Cutting a C₁₄H₁₄ anion with one hexagon into fragments: lower bounds in the Hubbard model

The neutral parent is C₁₄H₁₄, with the SMILES [CH2]C(=C)c1ccc([CH2])c(C=C)c1C=C. Its 14 carbons, numbered in that order, have one π orbital each, and the 14 bonds are 1–2–3, 4–5–6–7–8, 9–10–11, 12–13–14, 2–4, 4–12, 7–9 and 9–12. The Hamiltonian is H = −t Σ hᵢⱼ + U Σ nᵢ↑nᵢ↓, where hᵢⱼ = Σσ (c†ᵢσ cⱼσ + h.c.) hops along a bond. Here t = 1 and U = 3, so energies are in units of t.

We bound E₀, the lowest energy of this finite lattice model with 15 π electrons, using interacting pieces of at most six atoms.

Bounds are rounded outwards (lower ones down, upper ones up). Gaps and percentages come from the printed numbers.

From above, the best determinant found gives −5.871 and a matrix-product state of bond dimension 200 gives E₀ ≤ −7.371, with a hopping energy of −14.8. For a lower bound, put xᵢ = nᵢ − 1 and qᵢ = xᵢ²/2. Since Σxᵢ = 1, the on-site terms equal 3Σqᵢ + 1.5, and any multiple μ(Σxᵢ − 1) can be subtracted. If H is cut into pieces, E₀ is at least the sum of their lowest eigenvalues, each taken over all electron numbers N and spins S (Anderson's bound).

Start with the bonds. Each term is shared equally among those of the 14 pieces that contain it. Here μ = 1.8, which leaves a constant of 3.3. Like pieces share a row.

piece | how many | N, S | energy ≥
−h₁₂ + 3q₁ + q₂ − 1.8x₁ − 0.6x₂ | 3 | 2, 0 | −1.363
−h₂₄ + q₂ + q₄ − 0.6(x₂ + x₄) | 4 | 2, 0 | −1.562
−h₄₅ + q₄ + 1.5q₅ − 0.6x₄ − 0.9x₅ | 4 | 2, 0 | −1.482
−h₅₆ + 1.5(q₅ + q₆) − 0.9(x₅ + x₆) | 1 | 2, 0 | −1.387
−h₁₀,₁₁ + 1.5q₁₀ + 3q₁₁ − 0.9x₁₀ − 1.8x₁₁ | 2 | 2, 0 | −1.232

So E₀ ≥ 3.3 − 3×1.363 − 4×1.562 − 4×1.482 − 1.387 − 2×1.232 = −16.816. The pieces' ground states disagree: ⟨q₁₀⟩ is 0.144 in {10, 11} but 0.179 in {9, 10} (the symmetry-averaged trial state has 0.142). Moving a little of a term to the piece where it contributes the higher energy raises the sum.

The next table tunes the shares, then adds a free-electron piece that spans the whole graph (its minimum is −Σ|one-electron levels|), and then lets overlapping pieces trade terms Sᵢ·Sⱼ, xᵢxⱼ and longer hops that cancel in the sum. Each entry has its own tuned μ. A piece that lies inside a larger one is dropped. A linking piece is a bond that those rings miss, with its neighbours if that makes at most six.

pieces | how many | atoms in each | equal | tuned | free piece | trades | gap/hopping energy | seconds
bonds | 14 | 2 | −16.81 | −16.61 | −11.39 | −11.39 | 27% | 3.1
stars (an atom and its neighbours) | 9 | 3–4 | −9.47 | −8.67 | −8.67 | −8.56 | 8.0% | 4.5
connected triples | 19 | 3 | −11.31 | −10.41 | −9.66 | −9.53 | 15% | 7.2
hexagons with linking pieces | 5 | 4–6 | −8.85 | −8.24 | −8.24 | −7.99 | 4.2% | 20
connected sets of four | 30 | 4 | −11.54 | −8.58 | −8.58 | −8.37 | 6.8% | 31
bonds with all their neighbours | 9 | 4–6 | −9.81 | −8.26 | −8.26 | −7.98 | 4.1% | 44

For the bonds with all their neighbours, the three steps remove 64%, 0% and 11% of the equal shares' gap.

Here is a whole certificate on the hexagons with linking pieces, with the shares from the column “tuned” rounded. Here μ = 0.75, which leaves a constant of 2.25. A piece's slack is its mean in the trial state less its bound.

piece | copies | N, S | energy ≥ | slack
−(h₁₂ + h₂₃ + h₂₄) − 0.35(h₄₅ + h₄,₁₂) + 3(q₁ + q₂ + q₃) + 1.9q₄ + 0.25q₅ + 0.1q₁₂ − 0.75(x₁ + x₂ + x₃) − 0.35x₄ − 0.05(x₅ + x₁₂) | 1 | 7, 1/2 | −2.562 | 0.184
−0.65h₄₅ − 0.25h₄,₁₂ − h₅₆ − 0.45h₆₇ − 0.2(h₇₉ + h₉,₁₂) + 0.8q₄ + 2.75q₅ + 2.8q₆ + 0.45(q₇ + q₉ + q₁₂) − 0.35x₄ − 0.7(x₅ + x₆) − 0.25(x₇ + x₉ + x₁₂) | 1 | 6, 0 | −2.187 | 0.224
−0.4h₄,₁₂ − 0.45h₉,₁₂ − (h₁₂,₁₃ + h₁₃,₁₄) + 0.3q₄ + 0.35q₉ + 2.2q₁₂ + 3(q₁₃ + q₁₄) − 0.05x₄ − 0.1x₉ − 0.4x₁₂ − 0.75(x₁₃ + x₁₄) | 1 | 6, 0 | −2.177 | 0.183
−0.55h₆₇ − h₇₈ − 0.5h₇₉ + 0.2q₆ + 2.4q₇ + 3q₈ − 0.05x₆ − 0.5x₇ − 0.75x₈ | 1 | 4, 1 | −1.573 | 0.096
−0.3h₇₉ − (h₉,₁₀ + h₁₀,₁₁) − 0.35h₉,₁₂ + 0.15q₇ + 2.2q₉ + 3(q₁₀ + q₁₁) + 0.25q₁₂ − 0.4x₉ − 0.75(x₁₀ + x₁₁) − 0.05x₁₂ | 1 | 5, 1/2 | −2.006 | 0.196

So E₀ ≥ 2.25 − 2.562 − 2.187 − 2.177 − 1.573 − 2.006 = −8.255. The slacks add up to 0.883, which is this certificate's gap up to rounding, and 25% of that lies in the piece on {4, 5, 6, 7, 9, 12}. The best entry in the table of all the cuts gives −7.98 ≤ E₀ ≤ −7.371.